Exactly solvable pieces for the spin-2 Heisenberg model on a six-coordinated trigonal net, J = (1, 1/2, 2/3)

Spins 2 sit on an infinite six-coordinated trigonal net. Its 3D cell has three sites (A1 to A3), and A2(0,−1,0) is A2 shifted by (0,−1,0) cells. Each cell's nine bonds form three symmetry classes:
class 1, J₁ = 1: A1–A2, A1–A3, A2–A3 (making triangles)
class 2, J₂ = 1/2: A1–A2(0,−1,0), A1–A3(1,0,0), A2–A3(0,0,1) (making chains)
class 3, J₃ = 2/3: A1–A2(1,−1,1), A1–A3(1,1,1), A2–A3(−1,1,1) (making chains)
H = Σ J Sᵢ·Sⱼ counts each bond once, with ħ = 1. Bound the ground-state energy per site, e.

Decimal bounds are rounded outwards (lower ones down, upper ones up). Gaps and percentages come from the printed numbers.

Let cₖ be the mean of ⟨S·S⟩ over class k. The classes have 1, 1 and 1 bonds per site, so e = c₁ + (1/2)c₂ + (2/3)c₃. An operator inequality on a small piece, averaged over its symmetry copies, constrains c₁, c₂ and c₃ in any state. Minimizing e under such constraints gives a lower bound. A piece's sites are numbered as listed, and a sum of spins shares its letter with its quantum number.

Single bonds allow −6 ≤ c₁, c₂, c₃ ≤ 4, so e ≥ −13, with the optimum c = (−6, −6, −6).

Stars.
(a) On the four-arm star {A1, A2, A3, A2(0,−1,0), A3(1,0,0)}, K = S₂+S₃+S₄+S₅ and T = S₁+K give S₁·K = (1/2)T(T+1) − (1/2)K(K+1) − 3, with minimum −18 at (K, T) = (8, 6) (next −16 at (7, 5), then −14 at (6, 4)). Its bonds 1–2, 1–3 (class 1) and 1–4, 1–5 (class 2) give 2c₁ + 2c₂ ≥ −18, which the last optimum's −24 violates.
(b) The four-arm star {A1, A2, A3, A2(1,−1,1), A3(1,1,1)} has the levels of (a). Its bonds 1–2, 1–3 (class 1) and 1–4, 1–5 (class 3) give 2c₁ + 2c₃ ≥ −18, which the last optimum's −24 violates.
(c) On the six-arm star {A1, A2, A3, A2(0,−1,0), A3(1,0,0), A2(1,−1,1), A3(1,1,1)}, K = S₂+…+S₇ and T = S₁+K give S₁·K = (1/2)T(T+1) − (1/2)K(K+1) − 3, with minimum −26 at (K, T) = (12, 10) (next −24 at (11, 9), then −22 at (10, 8)). Its bonds 1–2, 1–3 (class 1), 1–4, 1–5 (class 2) and 1–6, 1–7 (class 3) give 2c₁ + 2c₂ + 2c₃ ≥ −26, which the last optimum's −36 violates.
By (a), (b) and (c), e = (1/6)(2c₁ + 2c₂) + (1/4)(2c₁ + 2c₃) + (1/12)(2c₁ + 2c₂ + 2c₃) ≥ −3 − 9/2 − 13/6 = −29/3, now at c = (−5, −4, −4).

Simplices.
(d) On the triangle {A1, A2, A3}, T = S₁+S₂+S₃ gives S₁·S₂ + S₁·S₃ + S₂·S₃ = (1/2)T(T+1) − 9, with minimum −9 at T = 0 (next −8 at 1, then −6 at 2). Its three bonds of class 1 give 3c₁ ≥ −9, which the last optimum's −15 violates.
The new optimum also rests on pieces of an earlier kind.
(e) On the three-arm star {A1, A2(0,−1,0), A2(1,−1,1), A3(1,1,1)}, K = S₂+S₃+S₄ and T = S₁+K give S₁·K = (1/2)T(T+1) − (1/2)K(K+1) − 3, with minimum −14 at (K, T) = (6, 4) (next −12 at (5, 3), then −10 at (4, 2)). Its bonds 1–2 (class 2) and 1–3, 1–4 (class 3) give c₂ + 2c₃ ≥ −14, which the last optimum's −12 satisfies.
(f) The four-arm star {A1, A2(0,−1,0), A3(1,0,0), A2(1,−1,1), A3(1,1,1)} has the levels of (a). Its bonds 1–2, 1–3 (class 2) and 1–4, 1–5 (class 3) give 2c₂ + 2c₃ ≥ −18, which the last optimum's −16 satisfies.
By (e), (f) and (d), e = (1/6)(c₂ + 2c₃) + (1/6)(2c₂ + 2c₃) + (1/3)(3c₁) ≥ −7/3 − 3 − 3 = −25/3, now at c = (−3, −4, −5).

Pieces with weighted inner bonds.
(g) On the 5-site piece {A1, A2(0,−1,0), A3(1,0,0), A2, A3}, K = S₄+S₅, L = S₂+S₃+K and T = S₁+L give 3S₁·L + 2S₄·S₅ = (3/2)T(T+1) − (3/2)L(L+1) + K(K+1) − 21, with minimum −48 at (K, L, T) = (2, 6, 4) and (3, 7, 5) (next −46 at (1, 5, 3) and (4, 8, 6)). Its bonds 1–4, 1–5, 4–5 (class 1) and 1–2, 1–3 (class 2), counted with their weights, give 8c₁ + 6c₂ ≥ −48, which the last optimum's −48 just meets.
(h) The 5-site piece {A1, A2(1,−1,1), A3(1,1,1), A2, A3} has the levels of (g). Its bonds 1–4, 1–5, 4–5 (class 1) and 1–2, 1–3 (class 3), counted with their weights, give 8c₁ + 6c₃ ≥ −48, which the last optimum's −54 violates.
(i) On the 7-site piece {A1, A2(0,−1,0), A3(1,0,0), A2(1,−1,1), A3(1,1,1), A2, A3}, K = S₆+S₇, L = S₂+S₃+S₄+S₅+K and T = S₁+L give S₁·L + S₆·S₇ = (1/2)T(T+1) − (1/2)L(L+1) + (1/2)K(K+1) − 9, with minimum −25 at (K, L, T) = (1, 9, 7) and (2, 10, 8) (next −24 at (0, 8, 6) and (3, 11, 9)). Its bonds 1–6, 1–7, 6–7 (class 1), 1–2, 1–3 (class 2) and 1–4, 1–5 (class 3) give 3c₁ + 2c₂ + 2c₃ ≥ −25, which the last optimum's −27 violates.
By (g), (h) and (i), e = (1/252)(8c₁ + 6c₂) + (2/63)(8c₁ + 6c₃) + (5/21)(3c₁ + 2c₂ + 2c₃) ≥ −4/21 − 32/21 − 125/21 = −23/3, now at c = (−3, −4, −4).

Trial states give upper bounds.
Point the spins in a plane, with A1 at 0°, A2 at 120°, A3 at 240°, and turn them by 300°, 300° and 60° per cell along the three axes. Then c₁ = 4cos 120°, c₂ = 4cos 180° and c₃ = 4cos 180°, so e ≤ −20/3 < −6.6666.
Put A3 down and A1 and A2 up in every cell. Then 2 of 3, 2 of 3 and 2 of 3 bonds are antiparallel, so c = (−4/3, −4/3, −4/3) and e ≤ −26/9 < −2.8888.
On each antiparallel bond, with i up and j down, now apply exp(−2iθ SˣᵢSʸⱼ), and write s = sin θ, u = cos θ. These gates commute, and a partner of spin S shortens a site's mean spin by u^(2S). Summing 2S over a site's partners gives m = 12 (A1, A2) and 24 (A3). With g = uᵐ⁻¹, a gated bond's ⟨S·S⟩ is multiplied by gᵢgⱼ + s(gᵢ + gⱼ), and any other's by u^(2S) for each partner that its ends don't share:
  c₁ = (4/3)u¹⁶ − (8/3)u³⁴ − (8/3)su¹¹ − (8/3)su²³
  c₂ = (4/3)u²⁴ − (8/3)u³⁴ − (8/3)su¹¹ − (8/3)su²³
  c₃ = (4/3)u²⁴ − (8/3)u³⁴ − (8/3)su¹¹ − (8/3)su²³
At s = 0.08, c ≈ (−1.52843, −1.56054, −1.56054) and e ≤ −3.3490.

Each row keeps the pieces above it, except in the last column. Gaps run from the exact fractions above to the −20/3 of the coplanar state, relative to its magnitude.
pieces added | inequalities kept for these pieces (the strongest for each left side) | e ≥ | gap | e ≥ from these and single bonds
single bonds | 6 | −13.0000 | 95% | −13.0000
stars | 16 | −9.6667 | 45% | −9.6667
simplices | 1 | −8.3334 | 25% | −10.0000
pieces with weighted inner bonds | 47 | −7.6667 | 15% | −7.6667
The last column also rests on:
  for simplices, e = (1/2)c₂ + (2/3)c₃ + (1/3)(3c₁) ≥ −3 − 4 − 3 = −10
Of the inequalities kept in all rows together, 55 aren't printed above, as no bound in the table needs them.

So −7.6667 ≤ e ≤ −6.6666. The coplanar state, with c = (−2, −4, −4), leaves slack 8 in (g), 8 in (h) and 3 in (i). Multiplied by 1/252, 2/63 and 5/21, that is 3.2%, 25.4% and 71.4% of the gap of 1. With e ≤ −20/3, the inequalities above force −3.000 ≤ c₁ ≤ −1.333; −5.819 ≤ c₂ ≤ −2.000; −5.847 ≤ c₃ ≤ −2.500.

Varying J₂ alone also uses:
  2c₂ + c₃ ≥ −14, from equal weights on the three-arm star {A1, A2(0,−1,0), A3(1,0,0), A2(1,−1,1)}
  8c₁ + 6c₂ + 6c₃ ≥ −72, from weights 3 (1–2, 1–3, 1–4, 1–5, 1–6, 1–7) and 2 (6–7) on the 7-site piece {A1, A2(0,−1,0), A3(1,0,0), A2(1,−1,1), A3(1,1,1), A2, A3}
The bound is then a broken line:
J₂ | optimal c | e ≥
0 to 3/4 | (−3, −4, −4) | −17/3 − 4J₂
3/4 to 2 | (−9/4, −5, −4) | −59/12 − 5J₂